Confining the equilibrium size of ²E′ in three electrons on four charges 5/4 (centred triangle)

Three electrons move in the continuum around fixed point charges: X(2), X(3) and X(4) form an equilateral triangle, at a distance R from X(1) at its centre. In atomic units Ĥ = h₁ + h₂ + h₃ + 1/r₁₂ + 1/r₁₃ + 1/r₂₃ + C/R, with h = −∇²/2 − (5/4)/r_X(1) − (5/4)/r_X(2) − (5/4)/r_X(3) − (5/4)/r_X(4). Here C/R is the centres' exact repulsion, so C is 3·(25/16)/1 + 3·(25/16)/1.732 ≈ 7.394. The point group is D3h, with X(1) at (0, 0, 0)R, X(2) at (1.00, 0, 0)R, X(3) at (−0.50, 0.87, 0)R and X(4) at (−0.50, −0.87, 0)R. E(R) is the lowest level in ²E′ (transforming like x). Where is its minimum, with the shape held fixed?

Bounds are rounded outwards (lower ones down, upper ones up), C is rounded down in the bound for small R, and each chord's constant term comes from its rounded slope. Gaps and the percentage come from the printed numbers, and the gaps are rounded up.

At each size, h is replaced by certified lower bounds on its levels, and 1/r₁₂ by the smaller (Q r₁₂ Q)⁻¹ on a set Q of orbital pairs. That is Bazley's lower bound on E, and it also gives a ρ below the next level. A normalized ψ of K correlated Gaussians gives the upper bound λ, with residual r = (Ĥ − λ)ψ. For a shift c that makes Ĥ + c positive, (Ĥ − E)(Ĥ − ρ)/(Ĥ + c) ≥ 0. This weighted form of Temple's inequality puts E within the gap μ(ρ + c)/(ρ − λ) of λ, for a certified μ ≥ ⟨r|(Ĥ + c)⁻¹|r⟩, rounded up far enough to cover the rounding of λ. An uncertified scan with a small basis locates the well and guides the choice of sizes. At R = 2.18, where ρ = −1.938 and c = 8.409:

K | λ | weighted gap
16 | −2.239 | 0.0311·6.471/0.301 ≤ 0.669
32 | −2.250 | 0.0129·6.471/0.312 ≤ 0.268
64 | −2.2552 | 0.00378·6.471/0.3172 ≤ 0.0772
128 | −2.2565 | 0.00105·6.471/0.3185 ≤ 0.0214

The well's lowest upper bound is U = −2.2565, at R = 2.18. Other sizes, each with its own c, can do with fewer Gaussians where they lie well above that:

R | Bazley | ρ | K | λ | weighted gap | best lower bound L | seconds
0.5 | 2.0289 | 2.839 | 16 | 2.158 | 0.0377·16.652/0.681 ≤ 0.922 | 2.0289 | 26
1.2 | −1.9493 | −1.158 | 64 | −1.8858 | 0.00374·8.381/0.7278 ≤ 0.0431 | −1.9289 | 85
1.75 | −2.2632 | −1.747 | 128 | −2.2202 | 0.00109·6.728/0.4732 ≤ 0.0155 | −2.2357 | 240
2.18 | −2.2877 | −1.938 | 128 | −2.2565 | 0.00105·6.471/0.3185 ≤ 0.0214 | −2.2779 | 220
3 | −2.2421 | −2.082 | 128 | −2.2237 | 0.00104·6.354/0.1417 ≤ 0.0467 | −2.2421 | 200
3.6 | −2.2107 | −2.128 | 128 | −2.1991 | 0.000919·6.719/0.0711 ≤ 0.0869 | −2.2107 | 200
4 | −2.2010 | −2.151 | 128 | −2.190 | 0.000874·6.901/0.039 ≤ 0.155 | −2.2010 | 190
4.3 | −2.1999 | −2.166 | 128 | −2.188 | 0.000769·7.015/0.022 ≤ 0.246 | −2.1999 | 190
4.7 | −2.2125 | −2.193 | 64 | −2.187 | no bound | −2.2125 | 55
5.7 | −2.2178 | −2.215 | 64 | −2.200 | no bound | −2.2178 | 52

Scaling lengths by R turns R²Ĥ into a kinetic energy plus R times a fixed potential, so R²E is concave and lies above its chords. Between sizes a and b, R²(E − U) is therefore at least its own chord less |U|(R − a)(b − R). Give each size with L > U the reach w = R√((L − U)/|U|), rounded down. By Cauchy–Schwarz, E stays above U between two sizes whose reaches add up to more than the step between them:

R | L − U | w | w + next w, against the step
0.5 | 4.2854 | 0.689 | 1.146 > 0.7
1.2 | 0.3276 | 0.457 | 0.625 > 0.55
1.75 | 0.0208 | 0.168 | —
2.18 | −0.0214 | no reach | —
3 | 0.0144 | 0.239 | 0.751 > 0.6
3.6 | 0.0458 | 0.512 | 1.139 > 0.4
4 | 0.0555 | 0.627 | 1.308 > 0.3
4.3 | 0.0566 | 0.681 | 1.337 > 0.4
4.7 | 0.0440 | 0.656 | 1.402 > 1
5.7 | 0.0387 | 0.746 | —

For small R, uniting the centres and dropping the electrons' repulsion (1s² 2s, charge 5) gives E ≥ −28.125 + 7.3938/R, which is at least 8.84 up to R = 0.2. Its reach there is 0.443, and 1.132 > 0.3 joins it to R = 0.5. Over R ≤ 5.7, then, E is lowest between R = 1.75 and 3 (±26%), which proves a local minimum. The chords there, rounded down to R²E ≥ 9.3453 − 9.2527R and 14.0408 − 11.4066R, keep E above −2.291 and −2.317, so that minimum is in [−2.317, −2.2565]. E is at least −2.1999 at R = 4.3 and down to −2.200 or less at 5.7, so a barrier separates the well from the latter size. Scaling a trial function of kinetic energy T from its own size a gives E(R) ≤ T(a/R)² + (λ − T)(a/R). That is weakest between R = 4.7 and 5.7, where T = 2.2204 and 2.3221, and keeps E below −2.168 all the way. So the barrier is between 0.0566 and 0.149 high. The minimum is at least 0.026 above separated centres with one 1s electron on a charge 5/4, one 1s electron on another charge 5/4 and one 1s electron on another charge 5/4 (−25/32 − 25/32 − 25/32 = −2.34375). Bazley's bounds alone first exceed U at R = 1.2 and 3, going outwards.